Bazley's projection for a perturbed oscillator in three dimensions

(a) A particle in three dimensions has H = −∇² + V with V = V₀ + P, V₀ = r² and P = 6r²/(r² + 4) (ħ²/2m = 1). E₀ is its lowest energy with angular momentum ℓ = 1. Bound E₀ from below using only matrix elements of 1/P.
(b) As in (a), with P = 12r²/(r² + 4).

Bounds are rounded outwards (lower ones down, upper ones up). Gaps and percentages come from the rounded numbers as printed.

(a) Writing ψ = rYf(r), with Y a spherical harmonic, makes f a radial function in 5 dimensions, with ∇²f = f″ + 4f′/r and weight r⁴.

With V₀ alone the levels are eₙ = 4n + 5, so E₀ ≥ 5. As P > 0, Cauchy–Schwarz gives P ≥ Σ|φᵢ⟩(M⁻¹)ᵢⱼ⟨φⱼ| over the first few eigenfunctions, with Mᵢⱼ = (φᵢ, φⱼ/P). This leaves all other levels unmoved. Here 1/P = 1/6 + 2/(3r²). In units of ‖φ₀‖², integrals are averages over e^(−r²), with ⟨rⁿ⁺²⟩/⟨rⁿ⟩ = (n + 5)/2.

Start with φ₀ = e^(−r²/2):
  M₀₀ = ⟨2/(3r²) + 1/6⟩ = 4/9 + 1/6 = 11/18
The lowest level moves to 5 + 18/11 = 73/11, which is under e₁ = 9 and so bounds E₀.

Add φ₁ = (1 − 2r²/5)e^(−r²/2), of energy 9 and squared norm 2/5:
  M₀₁ = ⟨2/(3r²) − 1/10 − r²/15⟩ = 4/9 − 1/10 − 1/6 = 8/45
  M₁₁ = ⟨2/(3r²) − 11/30 − 2r²/75 + 2r⁴/75⟩ = 4/9 − 11/30 − 1/15 + 7/30 = 11/45
On this span the operator is diag(e) + M⁻¹diag(‖φ‖²) = [[375/53, −32/53], [−80/53, 587/53]]. Its characteristic equation 53E² − 962E + 4105 = 0 has no root below 6.85, which is under e₂ = 13 and so bounds E₀.

Add φ₂ = (1 − 4r²/5 + 4r⁴/35)e^(−r²/2), of energy 13 and squared norm 8/35:
  M₀₂ = ⟨2/(3r²) − 11/30 − 2r²/35 + 2r⁴/105⟩ = 4/9 − 11/30 − 1/7 + 1/6 = 32/315
  M₁₂ = ⟨2/(3r²) − 19/30 + 47r²/525 + 22r⁴/525 − 4r⁶/525⟩ = 4/9 − 19/30 + 47/210 + 11/30 − 3/10 = 32/315
  M₂₂ = ⟨2/(3r²) − 9/10 + 164r²/525 + 4r⁴/175 − 16r⁶/735 + 8r⁸/3675⟩ = 4/9 − 9/10 + 82/105 + 1/5 − 6/7 + 33/70 = 44/315
On this span the operator is diag(e) + M⁻¹diag(‖φ‖²) = [[19915/2801, −1440/2801, −384/2801], [−3600/2801, 32655/2801, −2496/2801], [−1680/2801, −4368/2801, 43091/2801]]. Its characteristic equation 2801E³ − 95661E² + 1034947E − 3511455 = 0 has no root below 6.94, which is under e₃ = 17 and so bounds E₀.

Upper bound. Take f = (4 + r²)φ with φ = e^(−4r²/5), where the prefactor cancels the denominator of P. Averaging over the normalized φ², ⟨rⁿ⁺²⟩/⟨rⁿ⟩ = 5(n + 5)/16, so ⟨r²⟩ = 25/16, ⟨r⁴⟩ = 875/256 and ⟨r⁶⟩ = 39375/4096. Then
  norm = ⟨r⁴ + 8r² + 16⟩ = 875/256 + 25/2 + 16 = 8171/256
  kinetic = ⟨64r⁶/25 + 352r⁴/25 + 484r²/25⟩ = 1575/64 + 385/8 + 121/4 = 6591/64
  potential = ⟨r⁶ + 14r⁴ + 40r²⟩ = 39375/4096 + 6125/128 + 125/2 = 491375/4096
and E₀ ≤ (6591/64 + 491375/4096)/(8171/256) < 6.986.

So 6.940 ≤ E₀ ≤ 6.986, a gap of 2.3% of the shift that P causes (1.96). Numerically (uncertified) E₀ ≈ 6.9637. On the same scale the lower bounds 5.000, 6.636, 6.850 and 6.940 miss it by 100%, 17%, 5.8% and 1.2%, and the upper by 1.1%.

(b) With V₀ alone the levels are eₙ = 4n + 5, so E₀ ≥ 5. Here 1/P = 1/12 + 1/(3r²).

Start with φ₀ = e^(−r²/2):
  M₀₀ = ⟨1/(3r²) + 1/12⟩ = 2/9 + 1/12 = 11/36
The lowest level moves to 5 + 36/11 = 91/11, which is under e₁ = 9 and so bounds E₀.

Add φ₁ = (1 − 2r²/5)e^(−r²/2), of energy 9 and squared norm 2/5:
  M₀₁ = ⟨1/(3r²) − 1/20 − r²/30⟩ = 2/9 − 1/20 − 1/12 = 4/45
  M₁₁ = ⟨1/(3r²) − 11/60 − r²/75 + r⁴/75⟩ = 2/9 − 11/60 − 1/30 + 7/60 = 11/90
On this span the operator is diag(e) + M⁻¹diag(‖φ‖²) = [[485/53, −64/53], [−160/53, 697/53]]. Its characteristic equation 53E² − 1182E + 6185 = 0 has no root below 8.38, which is under e₂ = 13 and so bounds E₀.

Add φ₂ = (1 − 4r²/5 + 4r⁴/35)e^(−r²/2), of energy 13 and squared norm 8/35:
  M₀₂ = ⟨1/(3r²) − 11/60 − r²/35 + r⁴/105⟩ = 2/9 − 11/60 − 1/14 + 1/12 = 16/315
  M₁₂ = ⟨1/(3r²) − 19/60 + 47r²/1050 + 11r⁴/525 − 2r⁶/525⟩ = 2/9 − 19/60 + 47/420 + 11/60 − 3/20 = 16/315
  M₂₂ = ⟨1/(3r²) − 9/20 + 82r²/525 + 2r⁴/175 − 8r⁶/735 + 4r⁸/3675⟩ = 2/9 − 9/20 + 41/105 + 1/10 − 3/7 + 33/140 = 22/315
On this span the operator is diag(e) + M⁻¹diag(‖φ‖²) = [[25825/2801, −2880/2801, −768/2801], [−7200/2801, 40101/2801, −4992/2801], [−3360/2801, −8736/2801, 49769/2801]]. Its characteristic equation 2801E³ − 115695E² + 1517227E − 6268845 = 0 has no root below 8.57, which is under e₃ = 17 and so bounds E₀.

Upper bound. Take f = (4 + r²)φ with φ = e^(−11r²/12), where the prefactor cancels the denominator of P. Averaging over the normalized φ², ⟨rⁿ⁺²⟩/⟨rⁿ⟩ = 3(n + 5)/11, so ⟨r²⟩ = 15/11, ⟨r⁴⟩ = 315/121 and ⟨r⁶⟩ = 8505/1331. Then
  norm = ⟨r⁴ + 8r² + 16⟩ = 315/121 + 120/11 + 16 = 3571/121
  kinetic = ⟨121r⁶/36 + 176r⁴/9 + 256r²/9⟩ = 945/44 + 560/11 + 1280/33 = 14675/132
  potential = ⟨r⁶ + 20r⁴ + 64r²⟩ = 8505/1331 + 6300/121 + 960/11 = 193965/1331
and E₀ ≤ (14675/132 + 193965/1331)/(3571/121) < 8.705.

So 8.570 ≤ E₀ ≤ 8.705, a gap of 3.7% of the shift that P causes (3.68). Numerically (uncertified) E₀ ≈ 8.6757. On the same scale the lower bounds 5.000, 8.272, 8.380 and 8.570 miss it by 100%, 11%, 8.0% and 2.9%, and the upper by 0.80%.